Temple and Schur bounds for Cu₆ as a strip of 4 edge-sharing triangles

All 6 sites are Cu²⁺ (s = 1/2). H = Σ J Sᵢ·Sⱼ over 9 bonds (model values, cm⁻¹):
J = 40 on 1–2, 2–3, 3–4, 4–5, 5–6
J = −20 on 1–3, 2–4, 3–5, 4–6
Bound E(S), the lowest energy of total spin S, and find the ground state's spin.

Bounds are rounded outwards (lower ones down, upper ones up), and the squared elements w and the terms of Schur's sum are rounded up. Errors and differences come from the printed numbers.

With S(…) summing spins, H is H₀ = −20 S₁·S₃ + 40 S(1,3)·S₂ − 20 S₄·S₆ + 40 S(4,6)·S₅ plus V = −20 S₂·S₄ + 40 S₃·S₄ − 20 S₃·S₅. If S(1,3), S(1,2,3), S(4,6) and S(4,5,6) have spins a, b, c and d, H₀ has Kambe's levels ε = −30 a(a+1) + 20 b(b+1) − 30 c(c+1) + 20 d(d+1). Piece by piece,
  −20 S₂·S₄ ≥ −20×(1/2)×(1/2) = −5
  40 S₃·S₄ ≥ −40×(1/2)×(1/2 + 1) = −30
  −20 S₃·S₅ ≥ −20×(1/2)×(1/2) = −5
So V ≥ −5 − 30 − 5 = −40.

By Weyl, a sector's nth level is at least its nth ε − 40; ρ is this bound for n = 2. Its first Kambe state has ⟨H⟩ = η ≥ E, where each bond of V adds J × projection factors × the dot product of the groups it joins. V's squared elements w to other states follow from 6j symbols, and only nonzero ones are listed. Temple gives E ≥ η − Σw/(ρ − η) if η < ρ. The Schur complement gives E ≥ L if L < ρ and Σ w/(ε − 40 − L) ≤ η − L.

S = 0, 5 multiplets: (a, b, c, d) = (1, 1/2, 1, 1/2) at ε = −90, (0, 1/2, 1, 1/2) at −30, (1, 1/2, 0, 1/2) at −30, (0, 1/2, 0, 1/2) at 30, …
  η = −90 − 20×(−1/3)×(2/3)×(−3/4) + 40×(2/3)×(2/3)×(−3/4) − 20×(2/3)×(−1/3)×(−3/4) = −110, and ρ = −70.
  To (0, 1/2, 1, 1/2) at −30: w = (2×40 + 20)²×1/48 < 208.4
  To (1, 1/2, 0, 1/2) at −30: w = (−20 − 2×40)²×1/48 < 208.4
  To (0, 1/2, 0, 1/2) at 30: w = 40²×1/16 = 100
  To (1, 3/2, 1, 3/2) at 30: w = (−2×20 − 40 − 2×20)²×1/72 = 200
  Temple: E ≥ −110 − 716.8/40 ≥ −127.92.
  Schur: L = −120.9 works, as 208.4/50.9 + 208.4/50.9 + 100/110.9 + 200/110.9 ≤ 4.095 + 4.095 + 0.902 + 1.804 = 10.896 ≤ 10.9.

S = 1, 9 multiplets: (a, b, c, d) = (1, 1/2, 1, 1/2) at ε = −90, (0, 1/2, 1, 1/2) at −30, (1, 1/2, 0, 1/2) at −30, (1, 1/2, 1, 3/2) at −30, …
  η = −90 − 20×(−1/3)×(2/3)×(1/4) + 40×(2/3)×(2/3)×(1/4) − 20×(2/3)×(−1/3)×(1/4) = −250/3, between −83.334 and −83.333, and ρ = −70.
  To (0, 1/2, 1, 1/2) at −30: w = (2×40 + 20)²×1/432 < 23.15
  To (1, 1/2, 0, 1/2) at −30: w = (−20 − 2×40)²×1/432 < 23.15
  To (1, 1/2, 1, 3/2) at −30: w = (−20 − 2×40 − 4×20)²×1/162 = 200
  To (1, 3/2, 1, 1/2) at −30: w = (−4×20 − 2×40 − 20)²×1/162 = 200
  To (0, 1/2, 0, 1/2) at 30: w = 40²×1/144 < 11.12
  To (0, 1/2, 1, 3/2) at 30: w = (40 + 2×20)²×1/54 < 118.6
  To (1, 3/2, 0, 1/2) at 30: w = (−2×20 − 40)²×1/54 < 118.6
  To (1, 3/2, 1, 3/2) at 30: w = (−2×20 − 40 − 2×20)²×5/648 < 111.2
  Temple: E ≥ −83.334 − 805.82/13.333 ≥ −143.78, worse than Weyl's −130.
  Schur: L = −101.46 works, as 23.15/31.46 + 23.15/31.46 + 200/31.46 + 200/31.46 + 11.12/91.46 + 118.6/91.46 + 118.6/91.46 + 111.2/91.46 ≤ 0.736 + 0.736 + 6.358 + 6.358 + 0.122 + 1.297 + 1.297 + 1.216 = 18.12 ≤ 18.126.

Diagonalization certifies −115.860 ≤ E(0) ≤ −115.859. Errors from that upper end, relative to η − E ≈ −110 + 115.859 = 5.859, with Schur and Ritz keeping the lowest Kambe states exactly:
  Weyl: ≥ −130 (241%)
  Temple: ≥ −127.92 (206%)
  1 state: ≥ −120.9 (86%), ≤ −110 (100%)
  3 states: ≥ −116.12 (4.5%), ≤ −114.90 (16%)
Second-order perturbation theory, −110 − 208.4/60 − 208.4/60 − 100/120 − 200/120 ≈ −119.45, is too low by 61% of η − E.

For other spins Weyl gives E(2) ≥ −70 from (1, 1/2, 1, 3/2), E(3) ≥ −10 from (1, 3/2, 1, 3/2). So S = 0 is lowest, by between −101.46 + 115.859 = 14.399 and −83.333 + 115.86 = 32.527 cm⁻¹.